Enclosing the natural occupation numbers of glycolic acid

Glycolic acid, C₂H₄O₃, has the SMILES OCC(=O)O, whose order numbers its heavy atoms. The conformer taken has these (x, y, z) in Å: O1 (0.04, 0.36, 1.80), C2 (0.04, −0.51, 0.71), C3 (−0.02, 0.26, −0.60), O4 (−0.07, 1.47, −0.65), O5 (−0.03, −0.54, −1.68), H on O1 (0, 1.26, 1.43), H on C2 (−0.83, −1.20, 0.74), H on C2 (0.94, −1.14, 0.69), H on O5 (−0.07, 0.05, −2.46). Ĥ is the Coulomb Hamiltonian of 8 electrons (32 more are frozen) in 8 orbitals: 17a² 18a² 19a² 20a² of Hartree–Fock (RHF) in cc-pVDZ, and the span of their 4 most occupied MP2 natural virtuals. Its rounded integrals define a finite-basis problem, not the continuum one. Energies are in mEh, with totals counted from E(RHF) = −302.688 Eh. The Fock levels are 17a −535 (55% on O1), 18a −499 (56% on O4), 19a −470 (64% on O4), 20a −456 (68% on O1), 21a 382 (60% on C3), 22a 810, 23a 967 and 24a 1064. Percentages are uncertified weights of orbitals on atoms and, below, of vectors in excitations i → a of the RHF determinant (only the largest are listed).

ψ is the lowest of 1764 ¹A states (in C₁), and n₁ ≥ … ≥ n₈ are the eigenvalues of its spin-summed one-electron density matrix. Given sharp floors L under its energy and β under the next level, bound them from the energies E and occupations of trial states φ: configuration interaction truncated by excitation rank. Bounds are rounded outwards. Widths are taken from the printed bounds; other table entries, intermediate steps and diagnostics use unrounded values.

As an exception, sums of occupations come from their rounded bounds. The margin (±) from Weyl's inequality is rounded up.

The second ¹A level (92% 19a → 21a), rounded down, is β = 376. A verified Cholesky factorization of Ĥ − β plus a rank-one term proves that only ψ lies below it (this step needs the whole matrix, and is not timed below). A converged Temple bound gives L ≈ −58.4782. By Eckart, the angle between φ and ψ has sin²θ ≤ (E − L)/(β − L). Half of any orbital's occupation is a probability, sin²α, and no measurement separates two states by more than their angle, so α moves by at most θ. By min–max this holds for each n_k.

CISD lies 1.2773 above L, so θ ≤ arcsin √(1.2773/434.478) ≈ 0.05425. Its n₅ = 0.0273 has α = 0.1170, so ψ's lies between 2 sin²(0.1170 − θ) and 2 sin²(0.1170 + θ), in [0.007, 0.059]. Its n₄ = 1.9731 has α = 1.4545, so ψ's lies between 2 sin²(1.4545 − θ) and 2 sin²(1.4545 + θ), in [1.942, 1.993]. Weyl's inequality with the trace distance gives only n₅ = 0.0273 ± 0.109, which does not even prove it positive. The last column divides by the uncertified true n₅ = 0.0291.
φ | dimension | ms to find φ | E − L | θ ≤ | true θ (uncertified) | n₄ of φ | of ψ | n₅ of φ | of ψ | width/n₅
RHF | 1 | <0.1 | 58.5 | 0.376 | 0.17 | 2 | [1.730, 2] | 0 | [0, 0.270] | 9.3
CISD | 153 | 2 | 1.28 | 0.0543 | 0.019 | 1.9731 | [1.942, 1.993] | 0.0273 | [0.007, 0.059] | 1.8
CISDT | 569 | 30 | 1.21 | 0.0529 | 0.019 | 1.9730 | [1.943, 1.992] | 0.0273 | [0.008, 0.058] | 1.7
CISDTQ | 1195 | 220 | 0.00986 | 0.00477 | 0.0013 | 1.9712 | [1.9689, 1.9735] | 0.0291 | [0.0268, 0.0315] | 0.16
CISDTQ5 | 1611 | 570 | 0.00832 | 0.00438 | 0.0012 | 1.9712 | [1.9691, 1.9733] | 0.0291 | [0.0270, 0.0313] | 0.15

With CISDTQ5's θ ≤ 0.00438:
occupation | φ's natural orbital | in φ | α | in ψ
n₁ | 76% 17a | 1.9931 | 1.5119 | [1.9919, 1.9941]
n₂ | 98% 20a | 1.9921 | 1.5078 | [1.9909, 1.9932]
n₃ | 76% 19a | 1.9837 | 1.4804 | [1.9821, 1.9853]
n₄ | 99% 18a | 1.9712 | 1.4506 | [1.9691, 1.9733]
n₅ | 100% 21a | 0.0291 | 0.1209 | [0.0270, 0.0313]
n₆ | 94% 22a | 0.0160 | 0.0895 | [0.0144, 0.0176]
n₇ | 100% 24a | 0.0078 | 0.0626 | [0.0067, 0.0090]
n₈ | 94% 23a | 0.0070 | 0.0592 | [0.0060, 0.0081]

The weak occupations, from n₅ on, add up to [0.054, 0.066], while 8 less the others gives [0.054, 0.066]. Between 0.02 and 1.98, a common rule for choosing active orbitals, lie n₄ to n₅, and provably no others. Lowering L by 0.1 would widen n₅ to [0.022, 0.038], by 1 to [0.010, 0.057] and by 10 to [0, 0.144].

Varying O1–C2 (moving its two sides rigidly), with new orbitals, CISDTQ5 gives:
O1–C2 | E − L | β − L | θ ≤ | n₄ of φ | of ψ | n₅ of φ | of ψ
1.20 Å | 0.00621 | 435 | 0.00378 | 1.9727 (18a) | [1.9708, 1.9745] | 0.0278 (21a) | [0.0260, 0.0297]
1.39 Å | 0.00832 | 434 | 0.00438 | 1.9712 (18a) | [1.9691, 1.9733] | 0.0291 (21a) | [0.0270, 0.0313]
1.60 Å | 0.0201 | 433 | 0.00682 | 1.9701 (18a) | [1.9667, 1.9734] | 0.0302 (21a) | [0.0269, 0.0337]
1.90 Å | 0.0564 | 286 | 0.0141 | 1.9291 (20a) | [1.918, 1.940] | 0.0721 (21a) | [0.062, 0.083]
2.20 Å | 0.111 | 139 | 0.0283 | 1.8263 (20a) | [1.793, 1.857] | 0.1749 (21a) | [0.144, 0.209]